Gap of an XYZ ferromagnet at its factorizing field on the breathing kagome lattice

Spins ½ sit on the breathing kagome lattice (each site has 2 up-triangle bonds and 2 down-triangle bonds). H sums a term h over the bonds: P + (1/2)Q on up-triangle bonds and P + Q on down-triangle bonds, where P projects on |↑↑⟩ − 3|↓↓⟩ and Q on the singlet. Bound the least nonzero level Δ in the limit of large tori.

All bounds are rounded outwards (lower ones down, upper ones up). The percentage width comes from the printed bounds.

In Pauli matrices, h = 3/8 − (11/40)XX′ + (1/40)YY′ + (1/8)ZZ′ − (1/5)(Z + Z′) on up-triangle bonds and h = 1/2 − (2/5)XX′ − (1/10)YY′ − (1/5)(Z + Z′) on down-triangle bonds. The two uniform products of |↑⟩ ± (√3/3)|↓⟩ have zero energy, and overlap by 1/2 per site.

Upper bounds. Call one ground state's spin 0 and the orthogonal spin 1. Then h on up-triangle bonds gives 01 the energy 11/20 and 11 the energy 2/5, with amplitude 1/20 for 01 ↔ 10 and −√3/5 for 01 ↔ 11; h on down-triangle bonds gives 01 the energy 4/5 and 11 the energy 2/5, with amplitude −1/5 for 01 ↔ 10 and −√3/5 for 01 ↔ 11. Waves of a few flips become orthogonal to both ground states on large tori. One flip spread evenly over all sites costs 2 × 3/5 + 2 × 3/5 = 12/5. The normalized uniform waves of one flip, two on up-triangle bonds and two on down-triangle bonds have the matrix [[12/5,−2√3/5,−2√3/5], [−2√3/5,24/5,0], [−2√3/5,0,19/5]], whose lowest level gives Δ ≤ 1.97. The best one-flip Bloch wave found gives Δ ≤ 2.26. Bloch waves of all configurations within 1, 2, 3, 4, 5 moves of one flip (9, 35, 152, 670, 3016 per cell, 1 s) give 1.95, 1.82, 1.78, 1.77, 1.76, and 60.3% of the best one's weight is on single flips.

Lower bounds come from H² ≥ γH. In H², products of disjoint bonds are ≥ 0, and adjacent ones obey {h,h′} ≥ −c(h + h′), with c set by the worse parity sector of three spins:
down-triangle then down-triangle, on ↑↑↑, ↓↓↑, ↓↑↓, ↑↓↓: h + h′ = [[2,−3,0,−3], [−3,14,−5,0], [0,−5,10,−5], [−3,0,−5,14]]/10, {h,h′} = [[1,−9,15,−9], [−9,45,−35,17], [15,−35,25,−35], [−9,17,−35,45]]/50, c = 2/5
down-triangle then up-triangle, on ↑↑↑, ↓↓↑, ↓↑↓, ↑↓↓: h + h′ = [[4,−6,0,−6], [−6,23,−5,0], [0,−5,15,−10], [−6,0,−10,28]]/20, {h,h′} = [[4,−21,45,−36], [−21,90,−70,43], [45,−70,50,−115], [−36,43,−115,180]]/200, c = 0.3821 ≤ 0.383
up-triangle then up-triangle, on ↑↑↑, ↓↓↑, ↓↑↓, ↑↓↓: h + h′ = [[4,−6,0,−6], [−6,23,−5,0], [0,−5,10,−5], [−6,0,−5,23]]/20, {h,h′} = [[8,−42,60,−42], [−42,180,−115,61], [60,−115,50,−115], [−42,61,−115,180]]/400, c = (−7 + 3√41)/40 ≤ 0.306
Also (1/2)h ≤ h² ≤ h on up-triangle bonds and h² = h on down-triangle bonds. So the weakest bonds, the up-triangle ones, are left with γ = 1/2 − 2 × 0.306 − 4 × 0.383 ≈ −1.6, which proves nothing.

Knabe's argument squares the star of bonds at each site, which counts each adjacent pair once and each h² twice. The star of 4 has gap ≥ 0.435 (a root of 8000x³ − 35600x² + 39260x − 11003). Then each bond is left with γ = 0.435 + 0.435 − 1 ≈ −0.13, which proves nothing.
The triangles of bonds have gap 17/20 or 6/5. Square each instead, correct the count of h², and pay c for the adjacent pairs left over. Then the weakest bonds, the up-triangle ones, are left with γ = 1 × 0.85 − 4 × 0.383 ≈ −0.68, which proves nothing.

A semidefinite program instead splits H² − γH, sharing out its nearby products and each P and Q among clusters so that every cluster's operator is ≥ 0:
clusters added | shapes so far | unknown weights | Δ ≥ | seconds
three connected sites | 3 | 8 | fails (≈ −0.30) | 0.02
a site with its neighbours and all their mutual bonds | 4 | 24 | 0.365 | 0.07
loops of 3 and 6 sites | 5 | 32 | 0.394 | 0.1
all connected sets of 4 | 11 | 76 | 0.414 | 0.2
all connected sets of 5 | 24 | 264 | 0.589 | 0.4
two loops with a common bond, up to 7 sites | 26 | 316 | 0.791 | 0.9
Without the products of disjoint bonds, the last row would give 0.301.

So 0.791 ≤ Δ ≤ 1.76, a width of 55% of the upper bound.